Bose–Hubbard model on the three-leg ladder at filling 2

Each site of the infinite three-leg ladder (A sites on the middle leg, B sites on the outer two) holds any number of bosons, n = b†b. An A site (1/3 of all) has 2 middle bonds and 2 rung bonds, and a B site has 2 outer bonds and 1 rung bond.
H = −Σ_middle K_ij − 2 Σ_outer K_ij − ¼ Σ_rung K_ij + Σ u_i, with K_ij = b_i†b_j + h.c. and u = 5n(n − 1).
Bound e, the lowest energy per site at mean density ⟨n⟩ = 2.

Bounds and percentage ranges are rounded outwards (lower ends down, upper ends up), and the tail's coefficients down. Gaps and other percentages come from the printed numbers.

Anderson's bound writes H as a sum of overlapping cluster Hamiltonians h, each at least its lowest level. A chemical potential handles the density: replacing u by v = u − 14n shifts e by −28. Each h conserves N = Σ n, so small N can be diagonalized (levels at or near the minimum are rounded down, to certified floors). For the tail of large N, h is bounded by a sum of one-site floors, since ±K_ij ≤ n_i + n_j.
A middle bond has h = −K₁₂ + 0.4(v₁ + v₂). On |2, 2⟩, |3, 1⟩, |4, 0⟩ (symmetrized) it is [−14.4, −2√3, 0; −2√3, −10.4, −2; 0, −2, 1.6]. For N = 0…5 the lowest levels are 0, −6.6, −12.028, −15.092, −16.4566, −15.695. For whole n the floor is 2n² − 8.6n ≥ 2n − 13.8 on each end, so h ≥ 2N − 27.6, which is at least −15.6 from N = 6 on.
An outer bond has h = −2K₁₂ + (8/17)(v₁ + v₂). On |2, 2⟩, |3, 1⟩, |4, 0⟩ (symmetrized) it is [−288/17, −4√3, 0; −4√3, −208/17, −4; 0, −4, 32/17]. For N = 0…6 the lowest levels are 0, −8.588, −15.464, −19.901, −22.138, −22.026, −19.619. For whole n the floor is (40/17)n² − (186/17)n ≥ 5n − 453/17 on each end, so h ≥ 5N − 906/17, which is at least −18.2942 from N = 7 on.
A rung bond, from A to B, has h = −¼K₁₂ + 0.1v₁ + (1/17)v₂. For N = 0…5 the lowest levels are 0, −1.493, −2.492, −3.137, −3.4349, −3.352. For whole n the floor is 0.5n² − 2.15n ≥ 0.6n − 3.75 on A and (5/17)n² − (93/68)n ≥ 0.6n − 3.2559 on B, so h ≥ 0.6N − 7.0059, which is at least −3.4059 from N = 6 on.
So e ≥ 28 + 1/3 × (−16.4566) + 2/3 × (−22.138) + 2/3 × (−3.4349) ≥ 5.465.

For the star of bonds around an A site, let h be 0.64u − 8.17n at the centre, plus the mean of 0.35u − 4.29n − K over its 2 middle neighbours, plus the mean of 0.02u − 0.26n − 0.275K over its 2 rung neighbours. For N = 0…14 the lowest levels are 0, −8.256, −11.238, −13.635, −15.447, −16.307, −16.685, −16.924, −17.102, −17.222, −17.289, −17.3027, −17.266, −17.179, −17.042, and none is below −16.856 from there to N = 23. For whole n the floor is 3.2n² − 12.645n ≥ 0.6n − 13.69 on the centre, 0.875n² − 3.52n ≥ 0.6n − 4.74 on each of 2 tips and 0.05n² − 0.3175n ≥ 0.6n − 4.2075 on each of 2 tips, so h ≥ 0.6N − 31.585, which is at least −17.185 from N = 24 on.
For the star of bonds around a B site, let h be 0.62u − 8n at the centre, plus the mean of 0.37u − 4.37n − 2K over its 2 outer neighbours, plus 0.005u − 0.02n − 0.1125K for its rung neighbour. For N = 0…11 the lowest levels are 0, −8.327, −12.27, −15.252, −17.477, −18.816, −19.387, −19.484, −19.5249, −19.512, −19.447, −19.332, and none is below −19.168 from there to N = 21. For whole n the floor is 3.1n² − 13.2125n ≥ 0.525n − 15.075 on the centre, 0.925n² − 4.11n ≥ 0.525n − 5.58 on each of 2 tips and 0.025n² − 0.1575n ≥ 0.525n − 4.655 on one tip, so h ≥ 0.525N − 30.89, which is at least −19.34 from N = 22 on.
The stars add up to H with u replaced by u − 12.5n, so e ≥ 25 + 1/3 × (−17.3027) + 2/3 × (−19.5249) ≥ 6.215.

Trial states bound e from above. The best Gutzwiller product of one-site states that was found has probabilities P(0), P(1), … ≈ 0.009, 0.208, 0.539, 0.220, 0.023, 0.001, <0.001, … with |⟨b⟩| = 1.27 on B, and 0.005, 0.220, 0.636, 0.134, 0.005, <0.001, … with |⟨b⟩| = 1.12 on A. From its unrounded amplitudes, on-site energy 12.538 and hopping −5.584 give e ≤ 6.954. Products of clusters of 2 sites, holding 1/2 of the middle bonds and 1/2 of the outer bonds, give 6.813. Matrix-product states of bond dimension 2, 4, 8 and 12 give 6.824, 6.662, 6.609 and 6.592.

In the table, a cluster's bonds first have equal weights within a class, each with its share of its ends. Then each u, n and bond gets its own weight. The chemical potential is optimized for every entry. Sectors up to the listed N (lower for a row's smaller clusters) are certified one by one, on symmetric states, which hold the lowest level by Perron–Frobenius. An asterisk means that the tail's floor is reached, so a higher N could do better. Gaps from the reweighted bounds to 6.592 are relative to T = 5.75, the size of the hopping energy in the matrix-product state.
clusters | sites | N ≤ | states in the largest sector | e ≥ (equal) | e ≥ (reweighted) | gap | seconds
bonds | 2, 2, 2 | 24 | 25 | 5.466 | 5.485 | 19% | 0.3
4-rings | 4 | 14 | 344 | 5.848 | 5.848 | 13% | 0.2
stars | 5, 4 | 27 | 8960 | 6.176 | 6.226* | 6.4% | 9
two 4-rings on one bond | 6, 6 | 21 | 33176 | 6.081 | 6.285 | 5.3% | 12
sections 2 sites long | 6 | 21 | 16588 | 5.873 | 5.873 | 13% | 2

Once averaged over the lattice's symmetries, a state has the same ⟨n⟩, ⟨u⟩ and ⟨K⟩ throughout each class, and reweighting exploits that. The optimum of the equally weighted two 4-rings on one bond has these uncertified averages (leaving out a cluster whose bonds' best weights are nearly 0, where any missing share lies):
part | averages | its best share of the class's u or K
α: 2 A sites of degree 2 | ⟨n⟩ = 1.99, ⟨u⟩ = 11.20 | 0.29
β: 1 A site of degree 3 | ⟨n⟩ = 1.92, ⟨u⟩ = 10.57 | 0.70
γ: 2 B sites of degree 2 | ⟨n⟩ = 2.04, ⟨u⟩ = 12.71 | 0.36
δ: 1 B site of degree 3 | ⟨n⟩ = 2.01, ⟨u⟩ = 12.65 | 0.64
2 middle bonds α–β | ⟨K⟩ = 2.80 | 1.00
2 rung bonds α–γ | ⟨K⟩ = 2.14 | <0.01
1 rung bond β–δ | ⟨K⟩ = 1.99 | 0.99
2 outer bonds δ–γ | ⟨K⟩ = 3.41 | 1.00
After reweighting, ⟨u⟩ = 10.71 on A sites, ⟨u⟩ = 12.88 on B sites, ⟨K⟩ = 2.74 on middle bonds, ⟨K⟩ = 2.31 to 2.33 on rung bonds and ⟨K⟩ = 3.43 on outer bonds. Leaving the weights of n, of u or of the bonds unoptimized gives 6.109, 6.091 or 6.096. With all weights free, also making equivalent sites agree on every P(n) up to n = 5 gives 6.286. Thus 6.286 ≤ e ≤ 6.592, and the Gutzwiller bound is too high by 6.2% to 12% of T.

With the hopping scaled by s, using reweighted 4-rings:
s | e ≥ | Gutzwiller e ≤ | its largest |⟨b⟩|
1/4 | 9.581 | 10.000 | 0
1/2 | 8.579 | 9.410 | 1.08
3/4 | 7.289 | 8.285 | 1.21
5/4 | 4.310 | 5.511 | 1.30
3/2 | 2.707 | 3.993 | 1.33
2 | −0.631 | 0.809 | 1.37
As e is concave in s, the true hopping energy at s = 1 is at least (−0.631 − 6.592)/1 = −7.223 and at most (6.592 − 9.581)/0.75 < −3.985.